A massless particle in the Morse potential: local-energy bounds for a nonlocal operator

In the continuum in three dimensions (ħ = c = 1), H = |p| + V(r), where |p| = √(−∇²) and V = 80(12e^(−2r) − 2e^(−r)). Bound the lowest level E for ℓ = 0, ℓ = 1 and ℓ = 3. Gaps are relative to the binding energy.

Bounds are rounded outwards (lower ones down, upper ones up). Gaps come from the printed numbers.

Dividing out r^ℓ turns each sector into the radial problem in D = 3 + 2ℓ dimensions. The kernel of |p| is negative off the diagonal, so Barta's inequality survives: E ≥ inf L, with L = V + (|p|ψ)/ψ, for any positive ψ. Take ψ = z^h Q(z), with z = a²/(a² + r²), h = (D + 1)/2 and a polynomial Q. Since z^h is the Poisson kernel, |p| acts on it by a derivative in a, and further derivatives give |p|z^(h+j) = z^h Tⱼ(z)/a, with T₀ = 2hz − 1 and Tⱼ₊₁ = Tⱼ + [Tⱼ/2 − (1 − z)(hTⱼ + zTⱼ′)]/(h + j). For each number of terms, a is chosen anew and linear programs choose Q, which is rounded to integers, and interval arithmetic proves each infimum. The tables show L at a few radii, the Ritz upper bound from the same functions, and the gap between the two bounds.

For ℓ = 0, D = 3, and the recursion starts with T₀ = −1 + 4z, T₁ = −1/4 − 2z + 6z² and T₂ = −1/8 − z/2 − 3z² + 8z³.
- a = 4 and Q = 1 give L = V + (−1 + 4z)/4 ≥ −6.2, tightest at r ≈ 2.5. This ψ has ⟨|p|⟩ = 3/8 and ⟨V⟩ ≈ 7.7610.
- a = 1.5 and Q = 3 − 9z + 7z² give L = V + (−13 + 212z − 600z² + 448z³)/(12Q) ≥ −6, tightest at r ≈ 2.5.
- With two or four terms the search removed under 15% of the error, so no bound is listed.
terms | L(0.5) | L(1.5) | L(3) | L(6) | L(15) | lower | upper | gap | lower bound's time
1 | 256.9 | 12.72 | −5.20 | −0.33 | −0.18 | −6.2 | 8.136 | 298% | 9 ms
3 | 258.8 | 11.76 | −5.08 | −0.47 | −0.31 | −6 | −1.867 | 86% | 0.1 s
With up to eight terms Ritz reaches −4.383, which leaves a gap of 34% of the binding energy, itself about 4.81.

For ℓ = 1, D = 5, and the recursion starts with T₀ = −1 + 6z, T₁ = −1/6 − 2z + 8z² and T₂ = −1/16 − 3z/8 − 3z² + 10z³.
- a = 3 and Q = 1 give L = V + (−1 + 6z)/3 ≥ −5.9, tightest at r ≈ 2.5. This ψ has ⟨|p|⟩ = 5/6 and ⟨V⟩ ≈ 4.0380.
- a = 1.5 and Q = 7 − 25z + 23z² give L = V + (−205 + 4002z − 12912z² + 11040z³)/(72Q) ≥ −5.6, tightest at r ≈ 2.5.
- With two or four terms the search removed under 15% of the error, so no bound is listed.
terms | L(0.5) | L(1.5) | L(3) | L(6) | L(15) | lower | upper | gap | lower bound's time
1 | 257.7 | 13.36 | −4.92 | −0.32 | −0.26 | −5.9 | 4.872 | 233% | 10 ms
3 | 260.5 | 9.21 | −4.79 | −0.42 | −0.34 | −5.6 | −1.797 | 82% | 0.2 s
With up to eight terms Ritz reaches −4.336, which leaves a gap of 27% of the binding energy, itself about 4.63.

For ℓ = 3, D = 9, and the recursion starts with T₀ = −1 + 10z, T₁ = −1/10 − 2z + 12z² and T₂ = −1/40 − z/4 − 3z² + 14z³.
- a = 3 and Q = 1 give L = V + (−1 + 10z)/3 ≥ −5.04, tightest at r ≈ 2.5. This ψ has ⟨|p|⟩ = 3/2 and ⟨V⟩ ≈ −2.4648.
- a = 1.5 and Q = 9 − 39z + 43z² give L = V + (−247 + 6290z − 23880z² + 24080z³)/(60Q) ≥ −4.8, tightest at r ≈ 2.6.
- With two or four terms the search removed under 15% of the error, so no bound is listed.
terms | L(0.5) | L(1.5) | L(3) | L(6) | L(15) | lower | upper | gap | lower bound's time
1 | 259.0 | 14.43 | −4.25 | −0.06 | −0.21 | −5.04 | −0.964 | 99% | 10 ms
3 | 263.0 | 7.96 | −4.17 | −0.28 | −0.36 | −4.8 | −1.028 | 92% | 0.3 s
With up to eight terms Ritz reaches −3.986, which leaves a gap of 20% of the binding energy, itself about 4.12.

These bounds don't separate ℓ = 0 from ℓ = 1.